Pairing of 4 active spin-½ atoms in shells of an isotropic three-dimensional trap: quasi-spin bounds

The model keeps five levels at ε = 0, 1, 2, 3, 4 (in model units), with room for Ω = 1, 3, 6, 10, 15 time-reversed pairs. All 4 spin-½ atoms are paired (seniority 0). With p_j pairs in level j, and S₊ = Σ S_j₊ creating a pair in any state,
H = 2 p₂ + 4 p₃ + 6 p₄ + 8 p₅ − G S₊S₋, G = 0.06.
Bound the lowest energy E in this sector.

Bounds are rounded outwards (lower ones down, upper ones up), and the terms that go into them to the safe side. Gaps come from the printed numbers, unless stated otherwise.

The levels are quasi-spins 1/2, 3/2, 3, 5, 15/2, with S_j₊S_j₋ = p_j(Ω_j − p_j + 1). The Fermi sea p = (1, 1, 0, 0, 0) gives E ≤ 2 − 0.06·(1·1 + 1·3) = 1.76. The total quasi-spin is ≤ 35/2, so its Casimir gives S₊S₋ ≤ 2·34 = 68 and E ≥ 2 − 0.06·68 = −2.08. The state φ that attains 68 fills each level to 2/35, and has energy (2/35)·210 − 4.08 ≤ 7.9200.

Schur complement. The state φ draws 2 of 35 places without replacement, so its energy variance is (2·33/34)·[1428/35 − (210/35)²] ≤ 9.31765. Orthogonal to φ the quasi-spin is ≤ 33/2, so S₊S₋ ≤ 1·33 and H ≥ 2 − 0.06·33 = 0.02. The lower root of (7.92 − E)(0.02 − E) = 9.31765 gives E ≥ −1.0221.

Cauchy–Schwarz. With weights w = 0.2234, 0.3606, 0.1441, 0.1334, 0.1385 of sum 1, S₊S₋ ≤ Σ S_j₊S_j₋/w_j, so H ≥ Σ f_j(p_j) with convex f_j:
f₁ = −(0.06/0.2234) p(2 − p), increments −0.2686
f₂ = 2 p − (0.06/0.3606) p(4 − p), increments 1.5008, 1.8336, 2.1664
f₃ = 4 p − (0.06/0.1441) p(7 − p), increments 1.5017, 2.3345, 3.1672, 4.0000, 4.8328, 5.6655
f₄ = 6 p − (0.06/0.1334) p(11 − p), increments 1.5022, 2.4018, 3.3013, 4.2009, …, 9.5982
f₅ = 8 p − (0.06/0.1385) p(16 − p), increments 1.5018, 2.3682, 3.2347, 4.1011, …, 13.6318
The 2 smallest increments end at 1.5008 (next: 1.5017) and give p = (1, 1, 0, 0, 0), so E ≥ −0.26858 + 1.50083 + 0 + 0 + 0 ≥ 1.2322.

Barta. No off-diagonal element of H is positive, so E is at least the least local energy Hψ/ψ of any ψ > 0. With the amplitude Π x_j^p_j on each placement of the 2 pairs, Hψ/ψ = Σ 2ε_j p_j − G[2 + (Σ p_j/x_j)(Σ (Ω_j − p_j) x_j)]. For x = 1, 0.38, 0.059, 0.037, 0.027, the five lowest of the 14 fillings p and the highest are
(1, 1, 0, 0, 0): 2 − 0.06·(2 + 3.63158·1.889) ≥ 1.4683
(0, 0, 2, 0, 0): 8 − 0.06·(2 + 33.89831·3.151) ≥ 1.4711
(1, 0, 1, 0, 0): 4 − 0.06·(2 + 17.94916·2.21) ≥ 1.4999
(0, 0, 1, 1, 0): 10 − 0.06·(2 + 43.97618·3.173) ≥ 1.5078
(0, 0, 0, 2, 0): 12 − 0.06·(2 + 54.05406·3.195) ≥ 1.5178
(0, 2, 0, 0, 0): 4 − 0.06·(2 + 5.26316·2.509) ≥ 3.0876
So E ≥ 1.4683.

Pair vibrations (RPA). Close the lowest level, with one pair and energy 0. Let b = S_j₋/√Ω_j above and S_j₊/√Ω_j below. Then b†b is at most the number of excitations and [b, b†] ≤ 1, so Bogoliubov's sum of squares for true bosons, if stable, still bounds H from below. The modes solve
1/z + 3/(2 − z) + 6/(4 − z) + 10/(6 − z) + 15/(8 − z) = 1/0.06.
At z = 1.66023 the left side is at most 0.60233 + 8.82951 + 2.56436 + 2.30427 + 2.36602 < 1/0.06, so this chemical potential is stable, and the root below that is ≤ 0.10046. Its shift from the closed level gives the zero-point energy, and the extra pair counts at the chemical potential, so E ≥ 0 + 1.66023 − (0.10046 − 0) ≥ 1.5597.

The projected BCS state (S₁₊ + 0.12 S₂₊ + 0.018 S₃₊ + 0.0096 S₄₊ + 0.0066 S₅₊)²|0⟩/2! has a squared norm of about 0.0475, the t² coefficient of (1 + t) (1 + 0.0144 t)³ (1 + 0.000324 t)⁶ (1 + 0.00009216 t)¹⁰ (1 + 0.00004356 t)¹⁵. It has ⟨p⟩ ≈ 0.984, 0.939, 0.0428, 0.0203, 0.0144 and, from unrounded values, Σ 2ε_j⟨p_j⟩ ≤ 2.28611 and ⟨S₊S₋⟩ ≥ 11.621196, so E ≤ 2.28611 − 0.06·11.621196 ≤ 1.58884. Barta's least and greatest local energies Hψ/ψ for a converged ψ > 0 (14 components, 10 ms) give 1.57474 ≤ E ≤ 1.57475, with ⟨p⟩ ≈ 0.983, 0.939, 0.0417, 0.0209, 0.0150. That upper bound is a gain of 0.18525 on the sea, of which this projected state misses 7.6%.

The column G = 0.06 gives the gap from each lower bound above to 1.57475, as a share of that gain. The other two use their own gains, and retuned, unrounded bounds.
method | G = 0.015 | G = 0.06 | G = 0.24 | time
Casimir | 12185% | 1973% | 126% | <1 ms
Schur | 16961% | 1402% | 37% | <1 ms
Cauchy–Schwarz | 755% | 185% | 8.6% | 0.1 s
Barta | 161% | 57% | 1.2% | 60 ms
bosons | 3.8% | 8.1% | 8.6% | 80 ms